Ground-state phase diagram of the hard-core lattice gas on the pyrochlore lattice

The infinite pyrochlore lattice has sites (0,0,0), (1,1,0), (1,0,1), (0,1,1), repeated with periods (2,2,0), (2,0,2) and (0,2,2), with metric R² = x² + y² + z². Each site has an occupation n = 0 or 1, and H = Σ V nᵢnⱼ − Σ μ nᵢ, counting each pair once, with couplings labelled by symmetry class. No two particles may form a pair of class 1 or 2.

class | R² | example | pairs per site
1 | 2 | (0,0,0) to (1,1,0) | 3
2 | 6 | (0,0,0) to (2,−1,1) | 6
3 | 8 | (0,0,0) to (−2,2,0), no site at its midpoint | 3
4 | 10 | (0,0,0) to (−3,1,0) | 6
5 | 14 | (0,0,0) to (3,2,1) | 12

Bound the ground-state energy per site, E₀, for all real V₃, V₄, V₅ and μ.

With spatial averages θ = ⟨n⟩ and P = ⟨nᵢnⱼ⟩, the energy per site is E = −μθ + 3V₃P₃ + 6V₄P₄ + 12V₅P₅. An inequality that holds in every state of a small cluster can be averaged over all the cluster's symmetry images. That makes it a linear constraint on these moments in any configuration, periodic or not. Below, a, b, c, … are the values on a cluster's sites, in order, and brackets give the classes of their pairs.

On the 7-site cluster a (1,1,0), b (2,2,0), c (1,0,1), d (3,2,1), e (2,0,2), f (3,1,2), g (0,3,3) [ab, ac, ad, ae, bc, bd, bf, ce, cf, de, df, ef excluded; af, be, cd in class 3; ag, bg, cg, dg, eg, fg in 5], the integer N = a+b+c+d+e+f−g has ⟨N⟩ = 5θ and ⟨N²⟩ = 7θ + 6P₃ − 12P₅, so N(N−1) ≥ 0 gives L₁ = θ + 3P₃ − 6P₅ ≥ 0.
On the 8-site cluster a (1,1,0), b (2,2,0), c (1,0,1), d (0,1,1), e (3,2,1), f (2,3,1), g (2,0,2), k (3,1,2) [ab, ac, ad, ae, af, ag, bc, bd, be, bf, bk, cd, cg, ck, dg, ef, eg, ek, fk, gk excluded; ak, bg, ce, df in 3; cf, de, dk, fg in 4], N = a+b+c+d+e+f+g+k has ⟨N⟩ = 8θ and ⟨N²⟩ = 8θ + 8P₃ + 8P₄, so (N−1)(N−2) ≥ 0 gives L₂ = 1 − 8θ + 4P₃ + 4P₄ ≥ 0.
On a (1,1,0), b (2,2,0), c (1,0,1), d (0,1,1), e (3,2,1), f (2,3,1), g (2,0,2), k (3,1,2), l (0,2,2), m (1,3,2), o (2,1,3), p (1,2,3) [42 pairs excluded; ak, am, bg, bl, ce, cp, df, do, ep, fo, gl, km in 3; ao, ap, bo, bp, cf, cm, de, dk, el, fg, gm, kl in 4], N = a+b+c+d+e+f+g+k+l+m+o+p has ⟨N⟩ = 12θ and ⟨N²⟩ = 12θ + 24P₃ + 24P₄, so (N−1)(N−2) ≥ 0 gives L₃ = 1 − 12θ + 12P₃ + 12P₄ ≥ 0.
On a (3,0,−1), b (2,1,−1), c (2,−2,0), d (3,−1,0), e (0,0,0), f (1,1,0), g (2,2,0), k (2,−1,1), l (1,0,1), m (0,1,1), o (3,2,1), p (2,0,2), r (3,1,2), s (2,1,3), add these lines, whose means follow the arrows:
  −(a + d + o + r) − 2(b + f + g + k + l + p) → −16θ
  2(bk + gp) + al + df + fr + lo → 8P₃
  2(bc + bp + gk + gs) + ae + ap + br + de + dg + ko + mo + mr → 16P₄
  −(am + dm + eo + er) − 2(cm + es) → −8P₅
Over 109 allowed states the least sum is −2, so L₄ = 1 − 8θ + 4P₃ + 8P₄ − 4P₅ ≥ 0.
On a (1,−1,−2), b (2,0,−2), c (−1,1,−2), d (0,2,−2), e (1,−2,−1), f (−1,0,−1), g (3,0,−1), k (1,2,−1), l (2,−2,0), m (−1,−1,0), o (3,−1,0), p (0,0,0), r (1,1,0), s (2,2,0), t (−1,−2,1), u (1,0,1), v (3,2,1), w (0,−2,2), β (1,−1,2), γ (2,0,2), ζ (3,1,2), add:
  a + b + e + g + l + o → 6θ
  −(ar + bp + eu + gu + lp + or) → −6P₃
  −(ad + ak + au + bc + bf + bu + er + ew + eβ + gp + gγ + gζ + lm + lr + lt + op + os + ov) → −18P₄
  cs + cu + dm + du + fs + fw + fβ + km + kγ + kζ + mγ + pv + pζ + rt + rw + sβ + tγ + vβ → 18P₅
  fu + ku + mr + ps + pγ + rβ − (am + bs + ef + gk + lγ + oβ) → 0, in a further class 3′, with R² = 8
Over 1,517 allowed states the least sum is 0, so L₅ = θ − P₃ − 3P₄ + 3P₅ ≥ 0.
On a (2,1,−1), b (1,2,−1), c (0,0,0), d (1,1,0), e (2,2,0), f (3,3,0), g (2,−1,1), k (1,0,1), l (0,1,1), m (−1,2,1), o (3,2,1), p (2,3,1), r (1,−1,2), s (2,0,2), t (−1,1,2), u (3,1,2), v (0,2,2), w (1,3,2), β (3,0,3), γ (2,1,3), ζ (1,2,3), η (0,3,3), add:
  4(e + s + v) + o + p + u + w + γ + ζ → 18θ
  −(du + dw + ko + kζ + lp + lγ) − 4(es + ev + sv) → −18P₃
  −(as + bv + dγ + dζ + eg + em + kp + kw + lo + lu + rv + st) − 2(eγ + eζ + ov + ps + sw + uv) → −24P₄
  −(aw + bu + co + cp + cu + cw + cγ + cζ + gζ + mγ + or + pt) − 2(av + bs + er + et + eβ + eη + fs + fv + gv + ms + sη + vβ) → −36P₅
Over 668 allowed states the least sum is 0, so L₆ = 3θ − 3P₃ − 4P₄ − 6P₅ ≥ 0.
On the sites of L₆, add:
  −2(e + s + v) − 6(d + k + l) → −24θ
  −(eβ + eη + fs + fv + sη + vβ) − 2(am + ar + av + bg + bs + bt + er + et + gt + gv + mr + ms) − 3(co + cp + cu + cw + cγ + cζ) − 4(aw + bu + gζ + mγ + or + pt) → −72P₅
Over 668 allowed states the least sum is −6, so L₇ = 1 − 4θ − 12P₅ ≥ 0.
On a (1,−1,−2), b (2,0,−2), c (−1,1,−2), d (0,2,−2), e (0,−1,−1), f (−1,0,−1), g (3,0,−1), k (2,1,−1), l (1,2,−1), m (0,3,−1), o (3,−1,0), p (0,0,0), r (1,1,0), s (2,2,0), t (−1,3,0), u (2,−1,1), v (1,0,1), w (0,1,1), β (−1,2,1), γ (3,2,1), ζ (2,3,1), η (2,0,2), κ (3,1,2), ξ (0,2,2), π (1,3,2), add:
  b + d + e + f + g + m + u + β + γ + ζ + η + ξ − 4(k + l + p + r + s + v + w) → −16θ
  −(bv + dw + el + fk + gp + kη + lξ + mp + su + sβ + vζ + wγ) − 3(ad + au + bc + cβ + eo + ft + gκ + mπ + oγ + tζ + ηπ + κξ) → −48P₄
  6(as + aw + cs + cv + kt + kπ + lo + lκ + ow + pκ + pπ + tv) + 2(bw + dv + es + fs + gw + kβ + kξ + lu + lη + mv + pγ + pζ) → 96P₅
  4(kw + lv + ps) − (bs + ds + ew + fv + gl + km + kζ + lγ + pη + pξ + uw + vβ) → 0, in class 3′
Over 2,174 allowed states the least sum is −4, so L₈ = 1 − 4θ − 12P₄ + 24P₅ ≥ 0.

These, with the obvious P₃ ≥ 0, P₄ ≥ 0 and P₅ ≥ 0, enclose a polytope with 10 vertices. As E is linear, its least value at a vertex bounds E₀ from below.

vertex | k with Lₖ = 0 | θ | P₃ | P₄ | P₅ | E
I | 2, 4, 5, 6, 7, 8 | 1/4 | 1/4 | 0 | 0 | (3V₃ − μ)/4
II | 1, 5, 6 | 0 | 0 | 0 | 0 | 0
III | 2, 3, 4 | 1/6 | 1/12 | 0 | 0 | (3V₃ − 2μ)/12
IV | 2, 3, 4, 7 | 1/6 | 1/18 | 1/36 | 1/36 | (V₃ + V₄ + 2V₅ − μ)/6
V | 3 | 1/12 | 0 | 0 | 0 | −μ/12
VI | 1, 3, 4, 6, 7 | 1/8 | 1/24 | 0 | 1/24 | (V₃ + 4V₅ − μ)/8
VII | 3, 5, 8 | 1/8 | 0 | 1/24 | 0 | (2V₄ − μ)/8
VIII | 2, 3, 8 | 1/6 | 1/18 | 1/36 | 0 | (V₃ + V₄ − μ)/6
IX | 1, 3 | 1/12 | 0 | 0 | 1/72 | (2V₅ − μ)/12
X | 1, 2, 3, 5, 6, 7, 8 | 1/6 | 0 | 1/12 | 1/36 | (3V₄ + 2V₅ − μ)/6

Periodic structures realize these:
I: particles only where x + y + z ≡ 0 mod 4 (4-site cell, space group R-3m).
II: the empty lattice.
III: particles only where 5x − 3y + z ≡ 0, 4 mod 12 (12-site cell, space group C2/m).
IV: particles only where 3x + z ≡ 0 mod 6 (12-site cell, space group C2/c).
V: particles only where 5x − 3y + z ≡ 0 mod 12 (12-site cell, space group C2/m).
VI: particles only where 3x + z ≡ 1 mod 8 (16-site cell, space group Pnnm).
VII: particles only at (0,0,0), (1,4,1), with periods (2,0,2), (2,4,−2), (−2,4,2) (16-site cell, space group Cmce).
VIII: particles only where 5x + z ≡ 0, 2 mod 12 (24-site cell, space group Pnna).
IX: particles only where 3x + z ≡ 1 mod 12 (24-site cell, space group P2₁/c).
X: particles only at (0,0,0), (2,2,0), (−1,3,0), (1,5,0), (0,−1,3), (3,0,3), (−2,1,3), (1,2,3), with periods (4,4,0), (4,−4,0), (2,0,6) (48-site cell, space group C2/c).

As all 10 are realized, the bound is always exact. A realized vertex is a ground state wherever no adjacent vertex (in brackets) is lower, for example:
VIII: 7V₃ ≥ 2V₄ + μ (I), V₃ ≥ 2V₄ (III), 2V₄ + μ ≥ 4V₃ (VII), 2V₄ + 2V₅ ≥ V₃ (X).
IX: μ ≥ 2V₅ (II), V₅ ≤ 0 (V), 3V₃ + 8V₅ ≥ μ (VI), 6V₄ + 2V₅ ≥ μ (X).
X: 9V₃ ≥ 6V₄ + 4V₅ + μ (I), μ ≥ 3V₄ + 2V₅ (II), V₃ ≥ 2V₄ (IV), 3V₃ + 4V₅ + μ ≥ 12V₄ (VI), μ ≥ 6V₄ + 8V₅ (VII), V₃ ≥ 2V₄ + 2V₅ (VIII), μ ≥ 6V₄ + 2V₅ (IX).

The last table starts from the box in which each moment has its own range, and admits the Lₖ by cluster size. It counts the region's vertices and those that a structure realizes. The searches whose results were kept took 1 s, with candidate clusters and inequalities already listed.

inequalities | vertices | realized | relative volume
none | 16 | 1 | 171000
up to 7 sites | 14 | 1 | 56900
up to 8 sites | 18 | 1 | 36220
up to 12 sites | 22 | 5 | 36219
up to 14 sites | 24 | 6 | 35400
up to 21 sites | 17 | 8 | 1550
up to 22 sites | 10 | 9 | 1.01
up to 25 sites | 10 | 10 | 1.00